25 free fermions in a polyomino of 15 squares

· A B · · ·
· · C · · ·
D E F G H I
J K L M · ·
· N O · · ·

A to O are unit squares. Spinless fermions fill the lowest 25 levels λₙ of the continuum −∇² in their union, which has hard walls. Bound each level and the total energy. Is Weyl's two-term formula a bound?

Bounds are rounded outwards (lower ones down, upper ones up). Gaps and percentages come from the printed numbers.

With area 15, the Li–Yau bound on the sum is 2π×25²/15 ≥ 261.7. Cutting the region into rectangles, and freeing each side that isn't entirely wall, lowers every level. A rectangle's levels are π² times the sum of (half-waves/length)² along x and y:

piece | size | hard on | levels/π²
AB | 2×1 | left, right, top | (1/2)² + (1/2)² = 1/2; 1 + (1/2)² = 5/4; too high: (1/2)² + (3/2)² = 5/2
C | 1×1 | left, right | 1 + 0 = 1; 1 + 1 = 2; too high: 2² + 0 = 4
DJ | 1×2 | left, bottom, top | (1/2)² + (1/2)² = 1/2; (1/2)² + 1 = 5/4; too high: (1/2)² + (3/2)² = 5/2
EFKLNO | 2×3 | bottom | 0 + (1/6)² = 1/36; 0 + (1/2)² = 1/4; (1/2)² + (1/6)² = 5/18; (1/2)² + (1/2)² = 1/2; 0 + (5/6)² = 25/36; (1/2)² + (5/6)² = 17/18; 1 + (1/6)² = 37/36; 1 + (1/2)² = 5/4; 0 + (7/6)² = 49/36; (1/2)² + (7/6)² = 29/18; 1 + (5/6)² = 61/36; 0 + (3/2)² = 9/4; too high: (3/2)² + (1/6)² = 41/18
GM | 1×2 | bottom, top | 0 + (1/2)² = 1/4; 0 + 1 = 1; 1 + (1/2)² = 5/4; 1 + 1 = 2; 0 + (3/2)² = 9/4; too high: 1 + (3/2)² = 13/4
HI | 2×1 | right, bottom, top | (1/4)² + 1 = 17/16; (3/4)² + 1 = 25/16; too high: (5/4)² + 1 = 41/16

Hard partitions raise every level:

piece | size | levels/π²
A | 1×1 | 1 + 1 = 2; too high: 1 + 2² = 5
BC | 1×2 | 1 + (1/2)² = 5/4; 1 + 1 = 2; 1 + (3/2)² = 13/4; too high: 2² + (1/2)² = 17/4
DEFGJKLM | 4×2 | (1/4)² + (1/2)² = 5/16; (1/2)² + (1/2)² = 1/2; (3/4)² + (1/2)² = 13/16; (1/4)² + 1 = 17/16; (1/2)² + 1 = 5/4; 1 + (1/2)² = 5/4; (3/4)² + 1 = 25/16; (5/4)² + (1/2)² = 29/16; 1 + 1 = 2; (1/4)² + (3/2)² = 37/16; (1/2)² + (3/2)² = 5/2; (3/2)² + (1/2)² = 5/2; (5/4)² + 1 = 41/16; (3/4)² + (3/2)² = 45/16; 1 + (3/2)² = 13/4; (3/2)² + 1 = 13/4; too high: (7/4)² + (1/2)² = 53/16
HI, NO | 2×1 | (1/2)² + 1 = 5/4; 1 + 1 = 2; (3/2)² + 1 = 13/4; too high: (1/2)² + 2² = 17/4

Crouzeix–Raviart levels μₙ on triangles of diameter at most h give 1/λₙ ≤ 1/μₙ + (0.1893h)² (Liu). This proves λ₂₇ ≥ 30.7, which lets the Lehmann–Goerisch method turn 26 piecewise polynomial Ritz functions into lower bounds. Level by level, there are four lower bounds and two upper ones:

n | ≥ cut | ≥ enclosing 6×5 box | ≥ Liu | ≥ Lehmann | ≤ Ritz | ≤ partitioned
1 | 0.27 | 0.66 | 2.16 | 2.18187 | 2.18189 | 3.09
2 | 2.46 | 1.49 | 4.45 | 4.47750 | 4.47752 | 4.94
3 | 2.46 | 1.85 | 5.52 | 5.54610 | 5.54612 | 8.02
4 | 2.74 | 2.67 | 7.52 | 7.57123 | 7.57126 | 10.49
5 | 4.93 | 2.86 | 9.08 | 9.16629 | 9.16632 | 12.34
6 | 4.93 | 3.82 | 9.66 | 9.75088 | 9.75091 | 12.34
7 | 4.93 | 4.04 | 10.28 | 10.35398 | 10.35401 | 12.34
8 | 6.85 | 4.64 | 10.93 | 11.00836 | 11.00838 | 12.34
9 | 9.32 | 4.78 | 11.96 | 12.02544 | 12.02545 | 12.34
10 | 9.86 | 5.96 | 13.72 | 13.81391 | 13.81394 | 15.43
11 | 9.86 | 6.02 | 13.88 | 13.97193 | 13.97195 | 17.89
12 | 10.14 | 6.59 | 14.87 | 14.96317 | 14.96319 | 19.74
13 | 10.48 | 7.24 | 16.03 | 16.15349 | 16.15354 | 19.74
14 | 12.33 | 7.41 | 16.77 | 16.90994 | 16.90998 | 19.74
15 | 12.33 | 7.93 | 17.82 | 17.96583 | 17.96587 | 19.74
16 | 12.33 | 8.43 | 19.21 | 19.38767 | 19.38771 | 19.74
17 | 12.33 | 8.78 | 19.60 | 19.73920 | 19.73921 | 22.83
18 | 13.43 | 10.14 | 21.84 | 22.06195 | 22.06206 | 24.68
19 | 15.42 | 10.26 | 22.02 | 22.26663 | 22.26675 | 24.68
20 | 15.90 | 10.40 | 23.45 | 23.73875 | 23.73895 | 25.30
21 | 16.72 | 10.70 | 25.00 | 25.28596 | 25.28623 | 27.76
22 | 19.73 | 10.96 | 25.58 | 25.88724 | 25.88761 | 32.08
23 | 19.73 | 11.44 | 26.07 | 26.36352 | 26.36398 | 32.08
24 | 22.20 | 12.33 | 27.84 | 28.18139 | 28.18245 | 32.08
25 | 22.20 | 13.17 | 28.88 | 29.21465 | 29.21740 | 32.08

Below, bracketing sums the cut and partitioned columns, and the finer Liu row and the last row sum theirs. The other rows are separate runs. Rows with a polynomial degree use Lehmann–Goerisch and Ritz, on meshes that are plain or graded towards the re-entrant corners. Liu's totals are compared with the last upper bound.

method | size | total ≥ | total ≤ | gap/upper | time
bracketing | 6 and 5 pieces | 273 | 474 | 42% | –
Liu, h = 0.35 | 672 edges | 359.3 | – | 12% | 0.1 s
Liu, h = 0.088 | 11328 edges | 404.1 | – | 0.95% | 3.3 s
degree 2 | 193 functions | no bound, as Ritz value 26 is 31.74 | 426.2 | – | 30 ms
degree 3 | 469 functions | 398 | 410 | 2.9% | 0.1 s
degree 3, graded | 1081 functions | 403.6 | 408.6 | 1.2% | 0.2 s
degree 5, graded | 4861 functions | 407.9868 | 407.9927 | 0.0014% | 1.0 s

With perimeter 24, Weyl's (15λ − 24√λ)/(4π) = n − 1/2 gives 3.35, 4.74, 6.02, 7.24, 8.41, 9.55, 10.7, 11.8, 12.9, 13.9, 15.0, 16.0, 17.1, 18.1, 19.1, 20.2, 21.2, 22.2, 23.2, 24.2, 25.2, 26.2, 27.2, 28.2, 29.2. It is over 0.6% too high for n = 1, 2, 3, 7, 8, 9, 10, 11, 12, 13, 14, 15, 16, 17, 18, 19, 20, 22 and 23 and over 0.6% too low for n = 4, 5 and 6, so it bounds the levels from neither side. Its total is 421.